Temple and Schur bounds for Ni₄ as a cubane

All 4 sites are Ni²⁺ (s = 1). H = Σ J Sᵢ·Sⱼ over 6 bonds (model values, cm⁻¹):
J = 20 on 1–2, 1–3, 2–3
J = 10 on 3–4
J = 8 on 1–4, 2–4
Bound E(S), the lowest energy of total spin S, and find the ground state's spin.

Bounds are rounded outwards (lower ones down, upper ones up), and the squared elements w and the terms of Schur's sum are rounded up. Errors and differences come from the printed numbers.

With S(…) summing spins, H is H₀ = 20 S₁·S₃ + 20 S(1,3)·S₂ + 8 S(1,2,3)·S₄ plus V = 2 S₃·S₄. If S(1,3) and S(1,2,3) have spins a and b, H₀ has Kambe's levels ε = 6 b(b+1) + 4 S(S+1) − 68. Also 2 S₃·S₄ ≥ −2×1×(1 + 1) = −4.

By Weyl, a sector's nth level is at least its nth ε − 4; ρ is this bound for n = 2. Its first Kambe state has ⟨H⟩ = η ≥ E, where each bond of V adds J × projection factors × the dot product of the groups it joins. V's squared elements w to other states follow from 6j symbols, and only nonzero ones are listed. Temple gives E ≥ η − Σw/(ρ − η) if η < ρ. The Schur complement gives E ≥ L if L < ρ and Σ w/(ε − 4 − L) ≤ η − L.

S = 1, 6 multiplets: (a, b) = (1, 0) at ε = −60, (0, 1) at −48, (1, 1) at −48, (2, 1) at −48, …
  η = −60 + 0 = −60, and ρ = −52.
  To (0, 1) at −48: w = 2²×4/9 < 1.7778
  To (1, 1) at −48: w = 2²×1/3 < 1.3334
  To (2, 1) at −48: w = 2²×5/9 < 2.2223
  Temple: E ≥ −60 − 5.3335/8 ≥ −60.667.
  Schur: L = −60.619 works, as 1.7778/8.619 + 1.3334/8.619 + 2.2223/8.619 ≤ 0.20627 + 0.15471 + 0.25784 = 0.61882 ≤ 0.619.

S = 0, 3 multiplets: (a, b) = (0, 1) at ε = −56, (1, 1) at −56, (2, 1) at −56.
  η = −56 + 0 = −56. The lowest ε is degenerate, so Weyl's E ≥ −60 stands.

Diagonalization certifies −60.46713 ≤ E(1) ≤ −60.46712. Errors from that upper end, relative to η − E ≈ −60 + 60.46712 = 0.46712, with Schur and Ritz keeping the lowest Kambe states exactly:
  Weyl: ≥ −64 (756%)
  Temple: ≥ −60.667 (43%)
  1 state: ≥ −60.619 (33%), ≤ −60 (100%)
  4 states: ≥ −60.46719 (0.015%), ≤ −60.4651 (0.43%)
With the true second level, about −50.000, in place of ρ, Temple's formula would give −60 − 5.3335/10 ≈ −60.533, an error of 14%.

For other spins Weyl gives E(2) ≥ −36 from (0, 1), E(3) ≥ 12 from (1, 2), E(4) ≥ 80 from (2, 3). So S = 1 is lowest, by between −60 + 60.46712 = 0.46712 and −56 + 60.46713 = 4.46713 cm⁻¹.